Which of these steps are valid? Checking proposed lower bounds for the ²D energy of K¹²⁺

In K¹²⁺, N = 7 electrons move around a fixed nucleus of charge Z = 19. In atomic units their nonrelativistic Hamiltonian is H = Σ h_i + Σ 1/r_ij, with h = −½∇² − Z/r and the second sum over the 21 pairs. We bound E, the lowest energy with total spin S = 1/2, orbital angular momentum L = 2 and even parity, in the continuum and not just in a basis set. H conserves those and the z components of S and L, so we fix them all. States and levels of H always mean those of this sector. Working is shown rounded, but the final bounds have been verified in interval arithmetic from the exact integrals. Bounds on E are rounded outwards, and other bounds may be too. Some working uses unrounded values, so its last digits may not match, and a number printed as zero may only be small.

Shells and pairs
The levels of h are −Z²/2n², which is −180.5 for the K shell (1s) and −45.125 for the L shell (2s and 2p). Call everything orthogonal to them external, or X. There h ≥ −Z²/18 = −20.1. The lowest occupation of the shells is K²L⁵, with a one-electron energy of −(13/8)Z² = −586.625. Its only ²D term comes from the configuration 1s² 2s 2p⁴. Call it Φ. Here are the hydrogenic pair states, with the mean number of pairs that Φ has in each.
pair | number | ⟨r₁₂⟩ | ⟨1/r₁₂⟩
1s² ¹S | 1 | 0.1151 | 11.88
1s2s ¹S | 1/2 | 0.3248 | 4.405
1s2s ³S | 3/2 | 0.3296 | 3.571
1s2p ¹P° | 2 | 0.2689 | 4.938
1s2p ³P° | 6 | 0.2832 | 4.289
2s² ¹S | 0 | 0.4455 | 2.857
2s2p ¹P° | 1 | 0.3540 | 3.637
2s2p ³P° | 3 | 0.4688 | 2.523
2p² ¹S | 1/3 | 0.3596 | 4.119
2p² ³P | 3 | 0.3799 | 3.117
2p² ¹D | 8/3 | 0.3718 | 3.518
The pairs 2s² ¹S and 2p² ¹S have the same symmetry. The element between them is 0.09935 for r₁₂.

The upper bound
Summed over the pairs, the repulsion is 11.88 + (1/2)·4.405 + (3/2)·3.571 + 2·4.938 + 6·4.289 + 3.637 + 3·2.523 + (1/3)·4.119 + 3·3.117 + (8/3)·3.518 = 86.4, so the hydrogenic state has the energy −500.3. With Z − q in place of Z in its orbitals, it has −(13/8)(Z² − q²) + 4.545(Z − q). That is least at q = 1.40, and gives E ≤ −503.4. Hydrogenic orbitals with the separate charges 18.6 for 1s, 17.2 for 2s and 15.9 for 2p, made orthogonal in order of n, give E ≤ −505.6.

A valid lower bound to start from
Bazley's inequality says that 1/r₁₂ ≥ Π(Π r₁₂ Π)⁻¹Π for any projector Π on pair states. For each pair we may choose Π according to where the other electrons are, since that commutes with everything that acts on the pair. Take Π to project on the KK, KL or LL pair states, whichever makes the number of K electrons 2. The resulting Hamiltonian conserves the occupation of the shells. With two K electrons, each pair within the K and L shells keeps a repulsion of 1/⟨r₁₂⟩. The exception is 2s² ¹S with 2p² ¹S, whose 2 × 2 matrix has to be inverted. That gives them 2.392 and 2.964, with −0.6609 between them. All other pairs keep nothing.

Φ keeps a repulsion of 8.686 + (1/2)·3.079 + (3/2)·3.034 + 2·3.719 + 6·3.531 + 2.825 + 3·2.133 + (1/3)·2.964 + 3·2.632 + (8/3)·2.690 = 68.7, which gives an energy of −517.9. Each other occupation that occurs in the sector has a floor under its energy.
occupation | one-electron energy ≥ | lowest term | repulsion kept | floor
K²L⁴X | −561.6 | 1s² 2s² 2p² with 1s² 2p⁴ ³P | 49.4 | −512.2
K²L³X² | −536.5 | 1s² 2s² 2p with 1s² 2p³ ²P° | 34.9 | −501.5
Of the remaining occupations that symmetry doesn't rule out, K²L²X³ has the lowest floor, −488.3.
So −518.0 ≤ E ≤ −505.6. Here, as exercises, are some proposals for other steps that a proof might take. We set them knowing the answers, and any of them may be wrong on purpose. An operator inequality has to hold in every state, so one test function can refute it, but only an argument can confirm it.

Proposal 1
Suppose that an outer electron feels the screening potential 6/(r + 0.079). Make its levels exactly solvable, with 6/(r + 0.079) ≥ 2.4/r − 0.066/r².
Check: Multiplied by r²(r + 0.079), this says that 3.60r² − 0.124r + 0.00521 ≥ 0. That needs 0.124 to be at most 2√(3.60·0.00521) = 0.274. So the step is valid. The last term lowers (l + ½)² by 0.132, to 2.12 for l = 1. So the 2p level is at least −(19 − 2.4)²/2(0.5 + √2.12)², or −36.1.

Proposal 2
Use a mean field. Let σ be the spherically averaged density of Φ, and U its potential. Since Coulomb energies are positive, Σ 1/r_ij ≥ Σ U(r_i) − ½∫σU.
Check: The whole density has the classical energy J = 110. So in Φ the right side has the mean J, and the left side 86.4. So the step is false. The positive quantity includes each electron's energy with itself, which is infinite for a point. Onsager's repair spreads each electron over a sphere of radius a, averages U over it, and subtracts N/2a.

Proposal 3
For ψ = 1s2p ³P°, start from Bazley's inequality for a higher power, 1/r₁₂² ≥ |ψ⟩⟨ψ|/⟨r₁₂²⟩, and take the square root of both sides.
Check: The two sides don't commute, but powers between 0 and 1 preserve inequalities between positive operators all the same (Löwner and Heinz). So the step is valid. With ⟨r₁₂²⟩ = 0.0945 it keeps 3.25, against 1/⟨r₁₂⟩ = 3.53.

Proposal 4
Raise the floor under external p electrons. Count the p orbitals χ with radial part r² exp(−3.5r) along with the K and L shells. Then every p orbital orthogonal to all of these has ⟨h⟩ ≥ −12.7.
Check: Made orthogonal to 2p, χ has the weight 0.684 in 3p, at −20.1, and 0.314 in 4p, at −11.3. The combination of those two that is orthogonal to χ has ⟨h⟩ = −(0.314·20.1 + 0.684·11.3)/0.998 = −14.0. So the step is false. In the other direction, an orbital orthogonal to χ has a weight of at most 1 − 0.684 in 3p, and the rest is at −11.3 or above. So ⟨h⟩ ≥ −14.1 is valid.

Proposal 5
Turn a pair term into a one-electron term. If there are n 2p electrons, the number of pairs among them is at least 4n − 10.
Check: There are n(n − 1)/2 pairs. In Φ that is 6, against 6. Completing the square for any real n would need the constant 4.5²/2 = 10.125. But n is a whole number, and 4n − n(n − 1)/2 is then at most 10, which it reaches at n = 4. So the step is valid.

Proposal 6
Replace the repulsion by a simpler function, with 1/r₁₂ ≥ 5.8 − 8.9r₁₂.
Check: The function 1/r + 8.9r is least at r = 1/√8.9 = 0.335, where it is 5.97. That has to be at least 5.8, so the step is valid. Summed over the pairs of Φ, the right side has the mean 21·5.8 − 8.9·7.02 = 59.3, against the 68.7 that Bazley's inequality keeps.

Proposal 7
Let each K electron screen the others like a point charge of 0.8. That is, for a pair with exactly one electron in the 1s orbital, take the mean of 1/r₁₂ to be at least 0.8 times the other electron's mean of 1/r.
Check: An L electron has ⟨1/r⟩ = Z/4. So the KL pairs of Φ would need a repulsion of at least 38.0, and have (1/2)·4.405 + (3/2)·3.571 + 2·4.938 + 6·4.289 = 43.2. So it holds in Φ. But it is false as an inequality, since an electron close to the nucleus has any large 1/r, while the potential of the 1s cloud never exceeds 19.

Proposal 8
Pay for the singularity with Hardy's inequality. For singlet pairs such as 1s² ¹S, use −½∇₁² − ½∇₂² ≥ 0.25/r₁₂².
Check: The pair's kinetic energy is that of its centre of mass, which can be as small as we like, plus −∇² in the relative position. A singlet's relative motion has even angular momentum, at least l = 0. Writing its radial function as y(log r)/√r turns ⟨−∇² − c/r²⟩ into ∫[y′² + ((l + ½)² − c)y²], and y can vary as slowly as we like. So the limit is c = 0.25, and the step is valid. That pair state alone wouldn't have told us, as its two sides are 361 and 60.2.